Anticommuting sets for nine Pauli strings on three qubits

Each site has a spin ½ with Pauli matrices X, Y, Z, and a string is a product of these. Enclose the lowest eigenvalue E₀ of
  (a) H = −Y₂ − Z₁X₂ + Y₁X₂ − X₁Y₂ − X₁X₃ + X₁Z₃ − X₁Y₃ + X₁X₂X₃ + X₁X₂Y₃
  (b) H = −2Y₂ + Z₁X₂ + Y₁X₂ + 2X₁Y₂ + 3X₁X₃ + 3X₁Z₃ − X₁Y₃ − X₁X₂X₃ + 3X₁X₂Y₃

Bounds are rounded outwards (lower ones down, upper ones up). Percentages come from the rounded numbers as printed.

(a) Giving each term its own lowest eigenvalue, E₀ ≥ −9. These terms anticommute:
  Y₂ with Z₁X₂, Y₁X₂, X₁X₂X₃, X₁X₂Y₃
  Z₁X₂ with Y₁X₂, X₁X₃, X₁Z₃, X₁Y₃, X₁X₂X₃, X₁X₂Y₃
  Y₁X₂ with X₁X₃, X₁Z₃, X₁Y₃, X₁X₂X₃, X₁X₂Y₃
  X₁Y₂ with X₁X₂X₃, X₁X₂Y₃
  X₁X₃ with X₁Z₃, X₁Y₃, X₁X₂Y₃
  X₁Z₃ with X₁Y₃, X₁X₂X₃, X₁X₂Y₃
  X₁Y₃ with X₁X₂X₃
  X₁X₂X₃ with X₁X₂Y₃
A sum Σ aP of mutually anticommuting strings squares to Σ a², so it is at least −√(Σ a²). Splitting the terms into such groups,
  −Z₁X₂ + Y₁X₂ − Y₂ + X₁X₂X₃ + X₁X₂Y₃ ≥ −√(1 + 1 + 1 + 1 + 1) = −√5
  −X₁X₃ + X₁Z₃ − X₁Y₃ ≥ −√(1 + 1 + 1) = −√3
  −X₁Y₂ ≥ −1
and E₀ ≥ −1 − √3 − √5 ≥ −4.9682.

Putting a = ⟨P⟩ gives Σ⟨P⟩² ≤ 1 on any such set. These inequalities can be added with weights, even where the sets overlap. The weighted sets
  3 × {Z₁X₂, Y₁X₂, X₁X₃, X₁Z₃, X₁Y₃}
  2 × {Y₂, Z₁X₂, Y₁X₂, X₁X₂X₃, X₁X₂Y₃}
  2 × {X₁Y₂, X₁X₂X₃, X₁X₂Y₃}
add up to 2⟨Y₂⟩² + 5⟨Z₁X₂⟩² + 5⟨Y₁X₂⟩² + 2⟨X₁Y₂⟩² + 3⟨X₁X₃⟩² + 3⟨X₁Z₃⟩² + 3⟨X₁Y₃⟩² + 4⟨X₁X₂X₃⟩² + 4⟨X₁X₂Y₃⟩² ≤ 7. By Cauchy–Schwarz, with each squared coupling divided by its coefficient in that sum,
  ⟨H⟩² ≤ 7·(1/2 + 1/5 + 1/5 + 1/2 + 1/3 + 1/3 + 1/3 + 1/4 + 1/4) = 203/10,
so E₀ ≥ −4.5056.

For an upper bound, take the state (unnormalized, with Z = 1 on ↑):
  (2 − 2i)|↑↑↑⟩ + (4 + i)|↑↑↓⟩ + (1 + 3i)|↑↓↑⟩ + (−2 + 5i)|↑↓↓⟩ + (2 − 3i)|↓↑↑⟩ + 6|↓↑↓⟩ + 3i|↓↓↑⟩ + (−3 + 3i)|↓↓↓⟩ on sites 1, 2 and 3, with ⟨Y₂⟩ = 27/35, ⟨X₁Y₂⟩ = 6/7, ⟨X₁X₃⟩ = 19/35, ⟨X₁Y₃⟩ = 22/35, ⟨X₁Z₃⟩ = ⟨X₁X₂Y₃⟩ = −13/35, ⟨Y₁X₂⟩ = −9/35, ⟨Z₁X₂⟩ = 2/7, ⟨X₁X₂X₃⟩ = −11/35
This gives ⟨H⟩ = −27/35 − 2/7 − 9/35 − 6/7 − 19/35 − 13/35 − 22/35 − 11/35 − 13/35 = −22/5 = −4.4.

Hence −4.5056 ≤ E₀ ≤ −4.4, a gap of 2.4% of the trial energy's depth below the spectrum's mean (at 0). Numerically (uncertified) E₀ ≈ −4.4268, so the lower bound has 75% of the slack. In the numerical ground state the sets have Σ⟨P⟩² ≈ 0.97, 0.99, 0.97. Equality in the bound would need, among other things, ⟨X₁Z₃⟩ ≈ −0.52, ⟨X₁X₂X₃⟩ ≈ −0.39 and ⟨X₁X₂Y₃⟩ ≈ −0.39, where that state has −0.44, −0.33 and −0.33.

(b) Term by term, E₀ ≥ −17. Grouping the terms,
  Z₁X₂ + Y₁X₂ + 3X₁X₃ + 3X₁Z₃ + 3X₁X₂Y₃ ≥ −√(1 + 1 + 9 + 9 + 9) = −√29
  2X₁Y₂ − X₁X₂X₃ ≥ −√(4 + 1) = −√5
  −2Y₂ − X₁Y₃ ≥ −3 (term by term)
and E₀ ≥ −3 − √5 − √29 ≥ −10.6213.

The weighted sets
  1 × {Z₁X₂, Y₁X₂, X₁X₃, X₁Z₃, X₁Y₃}
  1 × {Z₁X₂, Y₁X₂, X₁X₃, X₁Z₃, X₁X₂Y₃}
  1 × {Y₂, Z₁X₂, Y₁X₂, X₁X₂X₃, X₁X₂Y₃}
  1 × {X₁Y₂, X₁X₂X₃, X₁X₂Y₃}
add up to ⟨Y₂⟩² + 3⟨Z₁X₂⟩² + 3⟨Y₁X₂⟩² + ⟨X₁Y₂⟩² + 2⟨X₁X₃⟩² + 2⟨X₁Z₃⟩² + ⟨X₁Y₃⟩² + 2⟨X₁X₂X₃⟩² + 3⟨X₁X₂Y₃⟩² ≤ 4. By Cauchy–Schwarz,
  ⟨H⟩² ≤ 4·(4 + 1/3 + 1/3 + 4 + 9/2 + 9/2 + 1 + 1/2 + 9/3) = 266/3,
so E₀ ≥ −9.4163.

For an upper bound, take the state:
  7|↑↑↑⟩ + (2 − i)|↑↑↓⟩ + (−2 + 5i)|↑↓↑⟩ + 3i|↑↓↓⟩ + (−6 − i)|↓↑↑⟩ + (−2 + i)|↓↑↓⟩ + (1 − 6i)|↓↓↑⟩ − 4i|↓↓↓⟩ on sites 1, 2 and 3, with ⟨Y₂⟩ = 172/187, ⟨X₁Y₂⟩ = −16/17, ⟨X₁X₃⟩ = −126/187, ⟨X₁Y₃⟩ = 52/187, ⟨X₁Z₃⟩ = −114/187, ⟨Y₁X₂⟩ = −24/187, ⟨Z₁X₂⟩ = −26/187, ⟨X₁X₂X₃⟩ = 28/187, ⟨X₁X₂Y₃⟩ = −54/187
This gives ⟨H⟩ = −2·(172/187) − 26/187 − 24/187 + 2·(−16/17) + 3·(−126/187) + 3·(−114/187) − 52/187 − 28/187 + 3·(−54/187) = −1708/187 ≤ −9.1336.

Hence −9.4163 ≤ E₀ ≤ −9.1336, a gap of 3.1% of the trial energy's depth below the spectrum's mean (at 0). Numerically E₀ ≈ −9.1904, so the lower bound has 80% of the slack. In the ground state the sets have Σ⟨P⟩² ≈ 0.91, 0.95, 0.99, 0.99. Equality in the bound would need, among other things, ⟨X₁X₂Y₃⟩ ≈ −0.42, ⟨X₁Y₃⟩ ≈ 0.42 and ⟨X₁Z₃⟩ ≈ −0.64, where that state has −0.36, 0.31 and −0.61.